Is there a gap in a four-state chain with the moves 01 ↔ 10 and 03 ↔ 12?

Each site of an infinite chain has the states |0⟩, |1⟩, |2⟩, |3⟩, and H = Σhᵢ, where hᵢ acts on 2 consecutive sites as P₁ + P₂ + P₃, with orthogonal projectors on
P₁: |01⟩ − |10⟩
P₂: |03⟩ − |12⟩
P₃: the span of |02⟩, |32⟩
Bound Δ, the infimum of the positive spectrum over all finite defects and domain walls between zero-energy states.

All bounds are rounded outwards (lower ones down, upper ones up).

The moves conserve the counts N(1) − N(2) and N(1) + N(3). Up to period 3, the repeating patterns on which no term acts are 0, 1, 2, 3, 13, 113 and 133.

On 3 sites, h₁+h₂ splits the strings on which it acts into connected classes:
001 010 100 (and 2 more with this spectrum): [[1,−1,0], [−1,2,−1], [0,−1,1]]/2, eigenvalues 0, 1/2, 3/2
002 (and 13 more with this spectrum): 1
003 012 102: [[1,−1,0], [−1,2,−1], [0,−1,3]]/2, characteristic polynomial (x − 1)(4x² − 8x + 1), eigenvalues (2 − √3)/2, 1, (2 + √3)/2
030 120 (and 6 more with this spectrum): [[1,−1], [−1,1]]/2, eigenvalues 0, 1
032 122: [[3,−1], [−1,1]]/2, characteristic polynomial 2x² − 4x + 1, eigenvalues (2 − √2)/2, (2 + √2)/2

Lower bounds. Let εₘ be the least nonzero level of m consecutive terms with open ends. Terms more than 1 apart commute, so their products are ≥ 0, and ‖h‖ ≤ 1. Squaring the block and adding its translates, as Knabe did, then gives Δ ≥ (mεₘ − 1)/(m − 1), which no length below makes positive. A semidefinite program also looks for a γ for which H² − γH splits into positive m-term pieces and positive distant products, so Δ ≥ γ.
m | largest matrix | εₘ ≥ | in the class of | unknowns in the program | γ | seconds
2 | 3 | 0.1339 | 003 | 4 | fails (≈ −0.12) | 0.02
3 | 6 | 0.0498 | 0013 | 39 | fails (≈ −0.020) | 0.07
4 | 10 | 0.0249 | 00113 | 263 | fails (≈ −0.0092) | 0.3
5 | 20 | 0.0147 | 001113 | – | not run | 0.2

Upper bounds. H maps a finite defect in such patterns only to other shapes and positions of it, and any positive level among these is at least Δ (z is the Bloch phase per step, tried at ±1). A search of hundreds of defects for low levels gave these examples:
- …000 222… cannot move. On it H = 1.
- …222 1 222… and …222 03 222… form a closed class, which stays in place. On it 2H = [[1,−1], [−1,3]]. Here the lowest level is (2 − √2)/2 ≤ 0.2929.
- …000 1 000… only hops, in steps of 1. On it 2H = 2 − z − z⁻¹. Its rank is 0 at z = 1 but 1 at z = −1. So a band rises continuously from zero, as about 0.50 times the squared change in wave number.

Hence Δ = 0, and no block of any length could give a positive bound.